An electron in a disc with a magnetic field: Temple and Lehmann bounds

In effective atomic units, H = ½(−i∇ + A)² acts in the 2D continuum region r < 2, with ψ = 0 at r = 2. The vector potential A_φ = r describes a uniform field B = 2. States go as e^(imφ). Enclose E, the lowest level with m = 0. Levels are counted within that sector.

Bounds, including intermediate ones, are rounded outwards (lower ones down, upper ones up). Gaps and percentages come from the printed numbers.

If E < ρ ≤ E₂, the second level, then (H − E)(H − ρ) ≥ 0. That gives Temple's E ≥ ⟨H⟩ − variance/(ρ − ⟨H⟩) whenever ⟨H⟩ < ρ. Here ½(m/r + A_φ)² = ½r². Since ½r² ≥ 0, and the second level without it is at least 3.808, E₂ ≥ 3.808. Rounding down, take ρ = 3.8.

Put r = 2x and write the radial function as f(x). On 0 < x < 1,
  Hf = [−x f″ − f′ + 16x³ f]/(8x).
The measure is x dx, and f needs f(1) = 0. The first three basis functions are
  f₁ = 1 − x²,  Hf₁ = 1/2 + 2x² − 2x⁴
  f₂ = x² − x⁴,  Hf₂ = −1/2 + 2x² + 2x⁴ − 2x⁶
  f₃ = x⁴ − x⁶,  Hf₃ = −2x² + (9/2)x⁴ + 2x⁶ − 2x⁸
i, j | ⟨fᵢ, fⱼ⟩ | ⟨fᵢ, Hfⱼ⟩ | ⟨Hfᵢ, Hfⱼ⟩
1, 1 | 1/6 | 5/24 | 43/120
1, 2 | 1/24 | 3/40 | 17/60
2, 2 | 1/60 | 7/120 | 359/840
1, 3 | 1/60 | 3/80 | 191/840
2, 3 | 1/120 | 13/336 | 367/840
3, 3 | 1/210 | 13/420 | 191/360

Alone, f₁ has ⟨H⟩ = 5/4 ≈ 1.2500 and variance 0.5875. Subtracting 0.5875/2.55 ≈ 0.2304 gives E ≥ 1.019.
The 2×2 secular equation 15ε² − 100ε + 94 = 0 has roots 1.1324 and 5.5344 (rounded up), so E ≤ 1.1324. Lehmann's vector, which maximizes the Temple bound, is near
  f = 2f₁ − f₂ = 2 − 3x² + x⁴,
  Hf = 3/2 + 2x² − 6x⁴ + 2x⁶,
with ⟨H⟩ = 71/62 ≈ 1.14516 and variance 0.09644. Subtracting 0.09644/2.655 ≈ 0.03632 gives E ≥ 1.1088.
The 3×3 secular equation 56ε³ − 1176ε² + 5140ε − 4367 = 0 has roots 1.1225, 4.5254 and 15.353 (rounded up), so E ≤ 1.1225. Lehmann's vector is near
  f = 7f₁ − 7f₂ + 3f₃ = 7 − 14x² + 10x⁴ − 3x⁶,
  Hf = 7 − 6x² − (29/2)x⁴ + 20x⁶ − 6x⁸,
with ⟨H⟩ = 2497/2223 ≈ 1.123257 and variance 0.005725. Subtracting 0.005725/2.677 ≈ 0.002139 gives E ≥ 1.12111.

More polynomials close the gap, which is given relative to Δ = E₂ − E ≈ 3.32:
functions | Ritz upper | Temple with Ritz's vector | Lehmann lower | gap/Δ | seconds
1 | 1.26 | 1.01 | 1.01 | 0.075 | 0.001
2 | 1.133 | 1.060 | 1.111 | 0.0066 | 0.002
3 | 1.1225 | 1.1179 | 1.1212 | 3.9e-4 | 0.003
4 | 1.122214 | 1.122029 | 1.122157 | 1.7e-5 | 0.004
6 | 1.1222085301 | 1.1222084906 | 1.1222085201 | 3.0e-9 | 0.007

The lower bound that each floor gives, with three functions (the last is min Hψ/ψ for a polynomial with one node):
floor | ρ | Lehmann
potential's minimum | 3.808 | 1.12127
local energy | 4.44 | 1.12219
At ρ = 3.8, raising the lower bound from 1.1212 to 1.1222085201 closes 78% of the 3-function gap.

The sector's lowest level of H + gr² is concave in g, with slope ⟨r²⟩. Local-energy bounds put it above 1.129508 at g = 0.01, above 1.114883 at g = −0.01 and below 1.122209 at g = 0. The two chords give 0.7299 ≤ ⟨r²⟩ ≤ 0.7326.